Hyperradial lower bounds for the N–N–N trimer, with and without a three-body force

Three point particles, N–N–N (N is a nucleon with a spin-averaged force), are at rest in the continuum with no orbital angular momentum, symmetric in their positions. They have ħ²/2m = 20.735, and the model potential
v(r) = 2000 exp(−4r)/r − 258 exp(−1.1r)/r.
A three-body term W exp(−(ρ/2)²) depends on the hyperradius, ρ² = Σ|rᵢ − R|², where R is the centre of mass. Energies are in MeV and lengths in fm. Bound the ground-state energy E for W = −30, 0 and 7.

Bounds are rounded outwards (lower ones down, upper ones up), with Hall–Post levels rounded down and the K = 0 averages up. Gaps come from the printed numbers.

Pairs. With its coefficients rounded (the levels use them unrounded), an exact identity for the kinetic energy reads 27.65 (p₁₂² + p₁₃² + p₂₃²), with p₁₂ = (p₁ − p₂)/2 and likewise (Hall–Post). The pairs' lowest levels then give E ≥ 3 × (−2.613) = −7.839 for W ≥ 0, and a negative W can be added at its full depth.

The hyperradial bound. At fixed ρ, let U(ρ) be the lowest level of 20.735(ℒ² + 15/4)/ρ² + Σv, where the hyperangular Laplacian ℒ² is K(K + 4) on harmonics of degree K. Replacing that operator by U can only lower H, so E is above the lowest level of −20.735 d²/dρ² + U plus the three-body term. Truncating the harmonics would overestimate U. Instead, the harmonics left out lend their excess kinetic energy to the pairs, a share γ to each. With P the projector on those kept, v becomes the Schur complement [P(v + γ)⁻¹P]⁻¹ − γ, which underestimates U. Any fixed K fails far out. There one cuts a cap around each pair's collisions, with Neumann edges, and solves that pair alone, which holds for all larger ρ too. Below, the average over shapes is an uncertified overestimate of U, and the rest are lower bounds; a dash leaves it to the caps.
ρ | K = 0 average | K ≤ 6 | K ≤ 16 | K ≤ 36 | K ≤ 96 | caps
0.8 | 627.8 | 331.8 | 335.0 | 335.0 | 335.0 | −147.9
1.2 | 132.0 | 3.13 | 9.11 | 9.13 | 9.13 | −147.9
1.7 | 20.21 | −35.52 | −27.75 | −27.69 | −27.69 | −147.9
2.2 | 0.78 | −28.51 | −21.44 | −21.20 | −21.20 | −90.26
2.9 | −2.29 | −18.01 | −12.57 | −11.87 | −11.87 | −48.45
4 | −1.01 | – | −6.89 | −5.34 | −5.31 | −20.72
5 | −0.21 | – | −5.22 | −3.20 | −3.08 | −11.00
8 | 0.33 | – | – | −1.96 | −1.19 | −3.12
13 | 0.25 | – | – | – | −0.64 | −1.15
25 | 0.10 | – | – | – | – | −0.43
70 | 0.02 | – | – | – | – | −0.27
The well's bottom is at least −27.83, near ρ = 1.7. Concavity in v carries the bounds between grid points, and the radial problem uses a fine step function below them, or below the 15/4 term plus Σ min v where that is higher.

Lower bounds on E, each with its gap to the best upper bound (under Results), relative to that bound's size. Except for Hall–Post, a time covers only that row's new bounds on U, without the radial problem:
method | W = −30 | W = 0 | W = 7 | time
Hall–Post | −37.839 (233%) | −7.839 (50%) | −7.839 (86%) | 0.02 s
caps and min v | −101.9 (796%) | −89.7 (1614%) | −87.0 (1967%) | 7.0 s
K ≤ 6 | −27.5 (142%) | −23.6 (351%) | −22.9 (444%) | 2.9 s
K ≤ 16 | −12.39 (9.0%) | −6.64 (27%) | −5.76 (37%) | 3.2 s
K ≤ 36 | −11.78 (3.6%) | −5.590 (6.8%) | −4.564 (8.4%) | 5.6 s
K ≤ 96 | −11.77 (3.5%) | −5.541 (5.9%) | −4.493 (6.7%) | 16 s
At W = 0 the hyperradial bound passes Hall–Post at K ≤ 16.

Temple's bound is not used, as ⟨H²⟩ was not available in closed form. Upper bounds ⟨H⟩ come from sums of correlated Gaussians, each timed from an already tuned start:
W | Gaussians | ⟨H⟩ | time
−30 | 16 | −11.37 | 1.4 s
−30 | 48 | −11.37 | 11 s
0 | 16 | −5.232 | 0.9 s
0 | 48 | −5.233 | 12 s
7 | 16 | −4.209 | 1 s
7 | 48 | −4.210 | 13 s

Results. The deepest pair is in [−0.2420, −0.2419]. For W = −30, −11.77 ≤ E ≤ −11.37 (the trial state's rms ρ is 2.81); no function of ρ alone was found to bind. For W = 0, −5.541 ≤ E ≤ −5.233 (the trial state's rms ρ is 3.61); no function of ρ alone was found to bind. For W = 7, −4.493 ≤ E ≤ −4.210 (the trial state's rms ρ is 3.92); no function of ρ alone was found to bind.